Moment hierarchy for the spin-1/2 Heisenberg model on the pendant-spin hyperkagome lattice, J = (1, −0.8)

Spins 1/2 sit on the infinite hyperkagome lattice with one extra site hanging from every site. Its 3D cell has twelve sites (A1 to A6, B1 to B6), and A4(0,1,0) is A4 shifted by (0,1,0) cells. Each cell's 18 bonds form two symmetry classes:
class 1, J₁ = 1: A1–A2, A1–A3, A1–A4, A1–A5, A2–A4(0,1,0), A2–A5, A2–A6(0,1,0), A3–A4, A3–A5(0,0,1), A3–A6(−1,0,0), A4–A6, A5–A6(−1,0,−1) (making a connected net)
class 2, J₂ = −0.8: A1–B1, A2–B3, A3–B5, A4–B4, A5–B2, A6–B6 (to the pendant sites, making dimers)
H = Σ J Sᵢ·Sⱼ counts each bond once, with ħ = 1. Bound the ground-state energy per site, e.

Bounds and proved ranges are rounded outwards (lower ends down, upper ends up), and a tiny safety margin can shift even round values. Gaps and percentages come from the printed numbers.

Let c₁, c₂ be the means of ⟨S·S⟩ over each class. Then e = c₁ − 0.4 c₂. Adding angular momenta shows −c₂ ≥ −1/4 on a bond and 3c₁ ≥ −3/4 on a triangle (A1, A2, A5). Multiplying by 0.4 and 1/3 and summing gives e ≥ −0.3500.

Any state bounds e from above. These repeat a unit along the given cell vectors, perhaps with commuting or disjoint gates on top, so that interval arithmetic can evaluate them on the infinite lattice.
optimized unit | repeated by | e ≤
twelve unentangled spins | (1,0,0) (0,1,0) (0,0,1) | −0.225 + 10⁻⁶
twelve spins with 18 commuting gates exp(−iθSᶻSᶻ), one a bond, in local axes | (1,0,0) (0,1,0) (0,0,1) | −0.2734
one 16-site and eight 1-site clusters | (1,1,0) (1,0,1) (0,1,1) | −0.2629
one 11-site, one 10-site and three 1-site clusters joined by four 4-site gates | (1,1,2) (1,0,0) (0,1,0) | −0.2811

The matrix ⟨P†Q⟩ over any list of operators is positive semidefinite in every state. A ground state averaged over symmetries keeps its energy, so entries can be equated under translations and 24 point operations, and many vanish or coincide by spin symmetries and time reversal. Optimizing over the remaining entries, or moments, is a semidefinite program, whose dual certificate is verified in interval arithmetic. Lists are centred on A1 and B1, with 1 included, and reach is the sum of an operator's sites' distances from the centre, in bonds. For example, with A1, A2, B1 as sites 0 to 2, the matrix's real part, summed over components, includes
P \ Q | S₀ | S₁ | S₂ | iS₀×S₁ | iS₀×S₂
S₀ | 3/4 | c₁ | c₂ | −c₁ | −c₂
S₁ | c₁ | 3/4 | ⟨S₁·S₂⟩ | c₁ | 0
S₂ | c₂ | ⟨S₁·S₂⟩ | 3/4 | 0 | c₂
iS₀×S₁ | −c₁ | c₁ | 0 | 3/8 − (1/2)c₁ | (1/2)⟨S₁·S₂⟩
iS₀×S₂ | −c₂ | 0 | c₂ | (1/2)⟨S₁·S₂⟩ | 3/8 − (1/2)c₂

rung | operators added (how many at each centre) | moments | e ≥ | relative gap to −0.2811 | uncertified c₁, c₂ | seconds
1 | Sᵢ to reach 1 (6+2) | 5 | −0.6751 | 140% | −0.38, 0.75 | <0.1
2 | Sᵢ to reach 4 (90+42) | 180 | −0.6751 | 140% | −0.38, 0.75 | <0.1
3 | Sᵢ·Sⱼ on bonds to reach 4 (23+7) | 213 | −0.3501 | 25% | −0.25, 0.25 | <0.1
4 | Sᵢ×Sⱼ on bonds to reach 5 (47+19) | 428 | −0.3375 | 20% | −0.25, 0.23 | 0.3
5 | rank-2 SᵢSⱼ on bonds to reach 4 (23+7) | 428 | −0.3375 | 20% | −0.25, 0.23 | 0.3
6 | products of spins two steps apart to reach 3 (96+12) | 942 | −0.3241 | 15% | −0.23, 0.22 | 1
7 | three-spin products to reach 2 (40+0) | 1374 | −0.3144 | 12% | −0.22, 0.23 | 4
8 | Sᵢ·Sⱼ on bonds to reach 6 (55+23); Sᵢ×Sⱼ on bonds to reach 6 (55+23); rank-2 SᵢSⱼ on bonds to reach 6 (55+23); products of spins two steps apart to reach 4 (192+60); three-spin products to reach 5 (184+40) | 4449 | −0.3082 | 9.6% | −0.22, 0.23 | 36
Rank 2 is the symmetric traceless part of the tensor product, and pairs two steps apart get all three products. Three-spin products live on connected triples, as Sᵢ(Sⱼ·Sₖ) and Sᵢ·(Sⱼ×Sₖ). The levels of a bond require −c₂ ≥ −0.25, but rungs 1 and 2 have −0.75 and −0.75. Rung 3 has −0.25.

Starting from rung 7's −0.3144, each group of operators is either dropped or extended by one shell, and the extensions' gains were used to choose rung 8:
operators | e ≥ if dropped | next reach (how many) | moments | e ≥ if extended
Sᵢ | −0.3203 | 5 (176+90) | 2110 | −0.3144
Sᵢ·Sⱼ on bonds | −0.3144 | 5 (47+19) | 1533 | −0.3144
Sᵢ×Sⱼ on bonds | −0.3184 | 6 (55+23) | 1480 | −0.3144
rank-2 SᵢSⱼ on bonds | −0.3144 | 5 (47+19) | 1533 | −0.3144
products of spins two steps apart | −0.3192 | 4 (192+60) | 2130 | −0.3122
three-spin products | −0.3241 | 3 (88+16) | 1583 | −0.3121
Dropping three-spin products costs most, 0.0097 or 29% of that rung's gap. Adding Sᵢ·Sⱼ on bonds gained 0.325 at first, but none of that is lost by dropping them now.

Rung 8 raises the −0.3500 worked out above to −0.3082, with a separate certificate that isn't printed. So −0.3082 ≤ e ≤ −0.2811, which is 0.0561 to 0.0832 below the unentangled state's −0.225. Diagonalizing 12 sites with periods (1,0,0) (0,1,0) (0,0,1) gives an uncertified −0.3055. Minimizing and maximizing a mean under rung 7 and e ≤ −0.2811 bounds it too.
symmetry-averaged mean | rung 8, uncertified | best trial state | proved range
c₁ | −0.216 | −0.192 | −0.236 to −0.181
c₂ | 0.229 | 0.222 | ≥ 0.114
S·S on A1–B2 (2 steps) | −0.160 | not run | −0.218 to −0.011
S·S on A1–A6 (2 steps) | 0.051 | not run | −0.156 to 0.245
S·S on A1–B6 (3 steps) | 0.069 | not run | ≥ −0.297
S·S on A1–B2(0,0,1) (3 steps) | 0.069 | not run | ≥ −0.293
S·S on A1–B2(0,−1,0) (4 steps) | −0.032 | not run | not run

At other values of the spin S, rung 7 and a state with commuting gates, its repeating unit and angles chosen afresh for each row, give these bounds, beside the rung's uncertified means, all divided by S²:
S | e/S² ≥ | e/S² ≤ | relative gap | c₁ | c₂ | S·S on A1–B2
1 | −1.0864 | −0.9952 | 9.2% | −0.71 | 0.95 | −0.58
3/2 | −1.0223 | −0.9631 | 6.1% | −0.63 | 0.97 | −0.56
2 | −0.9908 | −0.9472 | 4.6% | −0.60 | 0.98 | −0.54
5/2 | −0.9720 | −0.9377 | 3.7% | −0.58 | 0.98 | −0.54
3 | −0.9597 | −0.9314 | 3.0% | −0.57 | 0.99 | −0.53